A particle in a dodecomino

· A · · ·
· B C · ·
D E F G H
I J K · ·
L · · · ·

A to L are unit squares. Bound the lowest eigenvalue λ of the continuum −∇² in the lettered region, with ψ = 0 on its walls. Then bound the probabilities of some well-occupied squares.

Bounds, including those on probabilities, are rounded outwards (lower ones down, upper ones up). Gaps and the probabilities' ranges come from the printed bounds.

Enlarging the region lowers λ, so the enclosing 5×5 box gives λ ≥ π²(1/25 + 1/25) ≥ 0.7895. Rounding it into a disc of the same area 12 also lowers it (Faber–Krahn), so λ ≥ 2.4048²π/12 ≥ 1.514. Along a wall-to-wall chord of length ℓ, the kinetic energy is at least π²/ℓ² per unit probability. Summed over the axis-parallel chords through a point, 1/ℓ² is 1/25 + 1/16 = 41/400 in E; 1/25 + 1/9 = 34/225 in D and F; 1/16 + 1/9 = 25/144 in J; 1/9 + 1/9 = 2/9 in I and K; 1/16 + 1/4 = 5/16 in B; 1/9 + 1/4 = 13/36 in C; and no less in A, G, H and L. So λ ≥ 41π²/400 ≥ 1.011.

The inscribed 2×3 rectangle BCEFJK gives λ ≤ 13π²/36 ≤ 3.565. A better trial state mixes the normalized ground states of four rectangles, each extended by zero: u₁ on BCEFJK (2×3, level 3.565), u₂ on DEFIJK (3×2, level 3.565), u₃ on DEFGH (5×1, level 10.27) and u₄ on ABEJ (1×4, level 10.49). Where they overlap, (∫uᵢuⱼ, ∫∇uᵢ·∇uⱼ) is (0.656, 1.44) for u₁u₂; (0.528, 0.788) for u₁u₃; (0.534, 1.65) for u₁u₄; (0.439, 1.26) for u₂u₃; (0.429, 0.737) for u₂u₄; (0.264, 0.268) for u₃u₄. These are rounded to the safe side, and ψ = 10u₁ + 10u₂ + u₃ + u₄ has ∫ψ² ≥ 372.328 and ∫|∇ψ|² ≤ 1110.996, so λ ≤ 2.984.

Hersch's method gives each shared edge its own number p, and adds p∫ψ² over that edge to the energy on one side and −p∫ψ² on the other, which changes nothing in total. Each square then separates into intervals with these Robin coefficients at their ends (∞ at walls), and λ is at least the lowest square's level. The table gives each interval's two coefficients and its ground state, with rounded constants and coordinates measured within the square, and adds up the exact levels, each rounded down.

square | x ends: ground state | y ends: ground state | level ≥
A | (∞, ∞): sin(πx) | (−2.76, ∞): sinh(2.74(1−y)) | 9.869 − 7.491 = 2.378
B | (∞, 0.32): sin(1.75x) | (−1.03, 2.76): sinh(0.847(1−y) + 0.32) | 3.067 − 0.718 = 2.349
C | (−0.32, ∞): sin(1.34(1−x)) | (−0.8, ∞): sin(0.759(1−y)) | 1.783 + 0.576 = 2.359
D | (∞, −1.22): sinh(0.831x) | (0.32, ∞): sin(1.75(1−y)) | −0.690 + 3.067 = 2.377
E | (1.22, 0.26): cos(1.08x − 0.85) | (0.37, 1.03): cos(1.09y − 0.33) | 1.169 + 1.181 = 2.350
F | (−0.26, 2.74): sin(0.969(1−x) + 0.34) | (0.81, 0.8): cos(1.19y − 0.60) | 0.938 + 1.415 = 2.353
G | (−2.74, 2.76): sinh(2.74(1−x) + 2.8) | (∞, ∞): sin(πy) | −7.508 + 9.869 = 2.361
H | (−2.76, ∞): sinh(2.74(1−x)) | (∞, ∞): sin(πy) | −7.491 + 9.869 = 2.378
I | (∞, −0.43): sin(1.24x) | (2.76, −0.32): sin(0.914y + 0.32) | 1.527 + 0.835 = 2.362
J | (0.43, 0.31): cos(0.833x − 0.48) | (∞, −0.37): sin(1.29y) | 0.693 + 1.668 = 2.361
K | (−0.31, ∞): sin(1.34(1−x)) | (∞, −0.81): sin(0.741y) | 1.806 + 0.548 = 2.354
L | (∞, ∞): sin(πx) | (∞, −2.76): sinh(2.74y) | 9.869 − 7.491 = 2.378

Hence λ ≥ 2.349, set by B. Subdividing tightens this. Each row below uses the optimal p on its grid for the lower bound, and Rayleigh–Ritz with piecewise biquadratic functions for the upper one. Graded parts grow as 1:3:5:… from both ends.

parts per side | numbers p | functions | lower | upper | gap/upper | time
1 | 14 | 29 | 2.356 | 2.581 | 8.7% | 5 ms
2 equal | 76 | 153 | 2.424 | 2.554 | 5.1% | 20 ms
4 equal | 344 | 689 | 2.480 | 2.542 | 2.4% | 30 ms
8 equal | 1456 | 2913 | 2.510 | 2.538 | 1.1% | 0.1 s
8 graded | 1456 | 2913 | 2.521 | 2.536 | 0.59% | 0.1 s
16 graded | 5984 | 11969 | 2.5308 | 2.5348 | 0.16% | 0.7 s

The certificate's 2.349 closes 82% of the gap between Faber–Krahn's 1.514 and the upper bound 2.5348.

Add a potential ±v where the ground state has probability P. As a trial state it gives λ(±v) ≤ λ ± vP, so with λ ≤ 2.5348, Hersch's lower bounds on λ(+v) and λ(−v) confine P.

place | v | λ(+v) ≥ | λ(−v) ≥ | proved range of P | best trial state
E | 0.5 | 2.6925 | 2.3540 | 31.5% to 36.2% | 33.9%
F | 0.5 | 2.6293 | 2.4152 | 18.9% to 24.0% | 21.3%
J | 0.5 | 2.6023 | 2.4459 | 13.5% to 17.8% | 15.7%
K | 1 | 2.5900 | 2.4537 | 5.5% to 8.2% | 6.8%